Moment hierarchy for the spin-1/2 XXZ model in a field on the hyperoctagon lattice, Δ = 2, h = 4

Spins 1/2 with Pauli matrices X, Y, Z sit on the infinite hyperoctagon lattice (the cubic three-coordinated net (10,3)-a). Its 3D cell has four sites (A1 to A4), and A3(0,1,0) is A3 shifted by (0,1,0) cells. Each cell's six bonds are equivalent, with J = 1: A1–A2, A1–A3(0,1,0), A1–A4(0,0,−1), A2–A3, A2–A4, A3–A4(1,0,0).
H = Σ J (XᵢXⱼ + YᵢYⱼ + Δ ZᵢZⱼ) − h Σ Zᵢ counts each bond once, with Δ = 2 and h = 4. Bound the ground-state energy per site, e.

Bounds and proved ranges are rounded outwards (lower ends down, upper ends up). Gaps and percentages come from the printed numbers.

Let t be the mean of ⟨XX + YY⟩ over the bonds, z that of ⟨ZZ⟩ over the bonds and m that of ⟨Z⟩ over the sites. Then e = 1.5 t + 3z − 4m. Averaged over spin rotations about z, a bond has ⟨XX⟩ = ⟨YY⟩ = t/2. Squares give a first bound. Products are symmetrized, so that anticommuting strings cancel, and a string outside H is bounded by ±1.
Call A1 site 0 and A2, A3(0,1,0), A4(0,0,−1) sites 1 to 3, with T₁ = X₀X₁+X₀X₂+X₀X₃+Y₀Y₁+Y₀Y₂+Y₀Y₃, T₂ = Z₀Z₁+Z₀Z₂+Z₀Z₃ and T₃ = Z₀. For V = −2.07 − 0.26 T₁ − 0.44 T₂ + T₃,
  0 ≤ V² = 4.2849 + 1.0764 T₁ + 1.8216 T₂ − 4.14 T₃ + 0.0676 T₁² + 0.2288 T₁T₂ − 0.52 T₁T₃ + 0.1936 T₂² − 0.88 T₂T₃ + T₃².
On average T₁ = 3t, T₂ = 3z, T₃ = m, T₁² ≤ 18 − 6z, T₁T₂ = −3t, T₁T₃ = 0, T₂² ≤ 9, T₂T₃ = 3m and T₃² = 1, so 2.5428 t + 5.0592 z − 6.78 m ≥ −8.2441.
Multiplying by 0.5899 gives e ≥ −4.8632 + R, with the remainder R = 0.000003 t + 0.01558 z − 0.00048 m (rounded away from zero). Since t ≥ −2, z ≥ −1 and m ≤ 1, R ≥ −0.01607. So e ≥ −4.8793.

Any state bounds e from above. These repeat a unit along the given cell vectors, perhaps with commuting or disjoint gates on top, so that interval arithmetic can evaluate them on the infinite lattice.
optimized unit | repeated by | e ≤
eight unentangled spins | (1,1,0) (1,0,1) (0,1,1) | −3 + 10⁻⁶
eight spins with 12 commuting gates exp(−iθSᶻSᶻ), one a bond, in local axes | (1,1,0) (1,0,1) (0,1,1) | −3.3447
one 16-site cluster | (1,1,2) (1,−1,0) (0,1,−1) | −3.2578
one 16-site cluster joined by two 4-site, two 3-site and one 2-site gate | (1,1,2) (1,−1,0) (0,1,−1) | −3.3598

The matrix ⟨P†Q⟩ over any list of operators is positive semidefinite in every state. A ground state averaged over symmetries keeps its energy, so entries can be equated under translations and 24 point operations, and many vanish or coincide by spin symmetries and time reversal. Optimizing over the remaining entries, or moments, is a semidefinite program, whose dual certificate is verified in interval arithmetic. The list is centred on A1, with 1 included, and reach is the sum of an operator's sites' distances from the centre, in bonds. For example, with A1, A2, A3(0,1,0), A4(0,0,−1) as sites 0 to 3, the matrix's real part includes
P \ Q | X₀ | X₁ | X₂ | iZ₀Y₂ | iZ₀Y₃
X₀ | 1 | (1/2)t | (1/2)t | (1/2)t | (1/2)t
X₁ | (1/2)t | 1 | ⟨X₁X₂⟩ | 0 | 0
X₂ | (1/2)t | ⟨X₁X₂⟩ | 1 | −z | 0
iZ₀Y₂ | (1/2)t | 0 | −z | 1 | ⟨X₁X₂⟩
iZ₀Y₃ | (1/2)t | 0 | 0 | ⟨X₁X₂⟩ | 1

rung | operators added (how many) | moments | e ≥ | relative gap to −3.3598 | uncertified t, z, m | seconds
1 | X, Y, Z to reach 1 (12); H's own bond strings to reach 1 (9) | 7 | −4.1461 | 23% | −1.04, −0.58, 0.21 | <0.1
2 | X, Y, Z to reach 5 (243); H's own bond strings to reach 5 (63) | 342 | −4.1461 | 23% | −1.04, −0.58, 0.21 | 0.6
3 | other Pauli strings on bonds to reach 3 (54) | 447 | −3.6145 | 7.6% | −0.86, −0.54, 0.18 | 1
4 | products of spins two steps apart to reach 2 (81) | 782 | −3.5723 | 6.3% | −0.82, −0.56, 0.16 | 2
5 | three-spin products to reach 2 (81) | 1221 | −3.5227 | 4.8% | −0.84, −0.51, 0.18 | 4
6 | other Pauli strings on bonds to reach 5 (126); products of spins two steps apart to reach 4 (216); three-spin products to reach 5 (324) | 3536 | −3.4664 | 3.2% | −0.82, −0.49, 0.19 | 31
Three-spin products live on connected triples.

Starting from rung 5's −3.5227, each group of operators is either dropped or extended by one shell, and the extensions' gains were used to choose rung 6:
operators | e ≥ if dropped | next reach (how many) | moments | e ≥ if extended
X, Y, Z | −3.5820 | 6 (387) | 1785 | −3.5211
H's own bond strings | −3.5327 | 7 (135) | 1627 | −3.5165
other Pauli strings on bonds | −3.5718 | 5 (126) | 1478 | −3.5054
products of spins two steps apart | −3.5388 | 4 (216) | 1836 | −3.5061
three-spin products | −3.5723 | 3 (243) | 1536 | −3.4914
Dropping X, Y, Z costs most, 0.0593 or 36% of that rung's gap. Of the extensions that were run, that of three-spin products gains most, 0.0313 or 19% of that rung's gap.

Rung 6 raises the −4.8793 worked out above to −3.4664, with a separate certificate that isn't printed. So −3.4664 ≤ e ≤ −3.3598, which is 0.3598 to 0.4664 below the unentangled state's −3. Diagonalizing 16 sites with periods (1,2,1) (1,0,1) (1,0,−1) gives an uncertified −3.4013. Minimizing and maximizing a mean under rung 5 and e ≤ −3.3598 bounds it too.
symmetry-averaged mean | rung 6, uncertified | best trial state | proved range
t | −0.823 | −0.460 | −1.065 to −0.351
z | −0.487 | −0.890 | −0.940 to −0.178
m | 0.193 | 0.000 | −0.009 to 0.375
XX on A1–A3 (2 steps) | 0.154 | not run | −0.025 to 0.342
XX on A1–A3(−1,0,0) (3 steps) | −0.119 | not run | −0.351 to 0.167
XX on A1–A1(0,1,0) (3 steps) | −0.119 | not run | −0.351 to 0.190
XX on A1–A2(1,0,0) (4 steps) | 0.107 | not run | not run
XX on A1–A1(1,1,0) (4 steps) | 0.121 | not run | not run

At other values of h, rung 5 and a state with commuting gates, its repeating unit and angles chosen afresh for each row, give these bounds, beside the rung's uncertified means:
h | e ≥ | e ≤ | relative gap | t | z | m | XX on A1–A3
1 | −3.4056 | −3.3447 | 1.8% | −0.55 | −0.86 | 0.002 | 0.05
2 | −3.4098 | −3.3447 | 1.9% | −0.56 | −0.85 | 0.01 | 0.06
3 | −3.4245 | −3.3447 | 2.4% | −0.62 | −0.80 | 0.03 | 0.07
5 | −3.7632 | −3.4214 | 10% | −0.87 | −0.32 | 0.30 | 0.19
6 | −4.1127 | −3.8533 | 6.7% | −0.84 | −0.14 | 0.40 | 0.23
8 | −5.1920 | −5.1135 | 1.5% | −0.55 | 0.39 | 0.69 | 0.23